Bounds on the magnetization of the Hubbard model with exchange on the sawtooth chain at n = 1

Spin-½ electrons move on an infinite one-dimensional lattice with sites A and B in each cell. Each cell's bonds, with the far end's cell offset in brackets, are of two types:
  α (base): A–A(1)
  β (teeth): A–B, B–A(1)
Coordination numbers are 4 for A, and 2 for B.

  H = Σ_bonds [−t T_ij + J S_i·S_j] + Σ_sites U d_i,

with T_ij = Σ_σ (c†_iσ c_jσ + h.c.), n_i = n_i↑ + n_i↓, d_i = n_i↑ n_i↓ and S_i the spin at i. Here t = 1, J = 0.4 and U = 4. There is n = 1 electron per site. Let m be twice the total Sᶻ per site, and e(m) the lowest energy per site at that m. How large can m be in a ground state, with and without a field term −b m?

Bounds are rounded outwards (lower ones down, upper ones up), the lines' intercepts down and trial values Φ up; a tiny safety margin can shift even round values. Percentages come from the printed numbers, and the percentage of saturation is rounded up.

Lower bounds come from Anderson's argument. In a symmetry-averaged state equivalent terms have equal means, so one cell of H − μ Σ n_i − 2bSᶻ has the same mean as any cluster operator h with the same total coefficient for each type of term. That mean is at least the lowest level of h over all particle numbers. The coefficients are optimized on the sites A0 B0 A1 B1, and then on A0 B0 A1 B1 A2 B2 A3, there with T_ij and S_i·S_j allowed on further pairs, in 4 s a point. Sites are named by position, so B1 is site B of cell 1. Upper bounds are from matrix-product states of bond dimension up to 56. The gap between the two is given relative to the energy 0.807 that the lowest trial state gains over uncorrelated sites, filled at random so as to minimize just the on-site terms. These have energy 0.

At m = 1/4, with sites numbered from 1 as listed, the coefficients on four sites, at μ = 2.65 and b = 0.05, round to
  h = −T_13 − 0.86 T_12 − 0.92 T_23 − 0.22 T_34 + 0.4 S_1·S_3 + 0.47 S_1·S_2 + 0.5 S_2·S_3 − 0.17 S_3·S_4 + 1.76 d_1 + 2.24 d_3 + 4.02 d_2 − 0.02 d_4 − 1.24 n_1 − 1.41 n_3 − 2.66 n_2 + 0.01 n_4 − 0.02 Sᶻ_1 − 0.08 Sᶻ_3 − 0.05 Sᶻ_2 − 0.05 Sᶻ_4.
With 0, 1, 2, … electrons the lowest levels are about 0.00, −3.79, −6.98, −7.271, −7.273, −7.270, −6.41, −4.70, −2.60. The proved minimum gives e ≥ [−7.2734 + 2.65 × 2 + 0.05 × 0.5]/2 ≥ −0.975.

At m = 3/4, the coefficients on four sites, at μ = 0.496 and b = 2.106, round to
  h = −T_13 − 0.981 T_12 − 0.985 T_23 − 0.034 T_34 + 0.4 S_1·S_3 + 0.41 S_1·S_2 + 0.41 S_2·S_3 − 0.02 S_3·S_4 + 1.935 d_1 + 2.065 d_3 + 4.015 d_2 − 0.015 d_4 − 0.221 n_1 − 0.275 n_3 − 0.501 n_2 + 0.005 n_4 − 2.106 Sᶻ_1 − 2.106 Sᶻ_3 − 4.2 Sᶻ_2 − 0.012 Sᶻ_4.
The levels are about 0.00, −3.85, −4.80, −4.904, −4.904, −4.904, −3.75, −0.05, 6.02. The proved minimum gives e ≥ [−4.9041 + 0.496 × 2 + 2.106 × 1.5]/2 ≥ −0.377.

The table's other lower bounds, including all those on 7 sites, come from separate certificates that are not shown. Unless stated otherwise, what follows uses the better lower bound in each row. Full polarization is m = 1. Each certificate holds at every m, as a line of slope b below e(m).
m | lower bound, 4 sites | lower bound, 7 sites | upper bound | gap | the better bound's line
0 | −0.982 | −0.826 | −0.807 | 2.4% | −0.826
1/4 | −0.975 | −0.773 | −0.717 | 6.9% | −0.864 + 0.363m
1/3 | −0.970 | −0.739 | −0.683 | 6.9% | −0.886 + 0.439m
1/2 | −0.903 | −0.639 | −0.585 | 6.7% | −1.164 + 1.05m
2/3 | −0.553 | −0.429 | −0.394 | 4.3% | −1.379 + 1.425m
3/4 | −0.377 | −0.303 | −0.271 | 4.0% | −1.659 + 1.808m
The fully polarized state is a single product state, with e(1) = 0.15 exactly.

Without a field, no line may lie above a trial energy at the ground state's m. Here the state with m = 0 reaches −0.807, so m ≤ (−0.807 + 0.864)/0.363 ≤ 0.16. That is 16% of saturation at most. By convexity and spin reversal e(0) is the minimum, so full polarization costs at least 0.150 + 0.807 = 0.957 and at most 0.150 + 0.826 = 0.976 per site. To beat the state with m = 3/4, saturation needs b ≥ (0.150 + 0.271)/0.25 ≥ 1.684.

In a field, m minimizes e − bm. A line a + sm and a trial value Φ of e − bm then require a + (s − b)m ≤ Φ.
  At b = 0.4 the state with m = 1/4 reaches −0.817, so m ≤ (−0.817 + 1.164)/(1.05 − 0.4) ≤ 0.54.
  At b = 0.7 the state with m = 1/2 reaches −0.935, so m ≥ (−0.935 + 0.864)/(0.363 − 0.7) ≥ 0.21 and m ≤ (−0.935 + 1.379)/(1.425 − 0.7) ≤ 0.62.
  At b = 1.1 the state with m = 1/2 reaches −1.135, so m ≥ (−1.135 + 0.886)/(0.439 − 1.1) ≥ 0.37 and m ≤ (−1.135 + 1.659)/(1.808 − 1.1) ≤ 0.75.
  At b = 1.4 the state with m = 2/3 reaches −1.327, so m ≥ (−1.327 + 1.164)/(1.05 − 1.4) ≥ 0.46 and m ≤ (−1.327 + 1.659)/(1.808 − 1.4) ≤ 0.82.

Convexity also brackets the field that holds a given m between chords:
  m = 1/4: b ≥ (−0.773 + 0.807)/0.25 ≥ 0.13 and b ≤ (−0.585 + 0.773)/0.25 ≤ 0.76
  m = 1/3: b ≥ (−0.739 + 0.807)/(1/3) ≥ 0.20 and b ≤ (−0.585 + 0.739)/(1/6) ≤ 0.93
  m = 1/2: b ≥ (−0.639 + 0.807)/0.5 ≥ 0.33 and b ≤ (−0.394 + 0.639)/(1/6) ≤ 1.47
  m = 2/3: b ≥ (−0.429 + 0.585)/(1/6) ≥ 0.93 and b ≤ (0.150 + 0.429)/(1/3) ≤ 1.74
  m = 3/4: b ≥ (−0.303 + 0.585)/0.25 ≥ 1.12 and b ≤ (0.150 + 0.303)/0.25 ≤ 1.82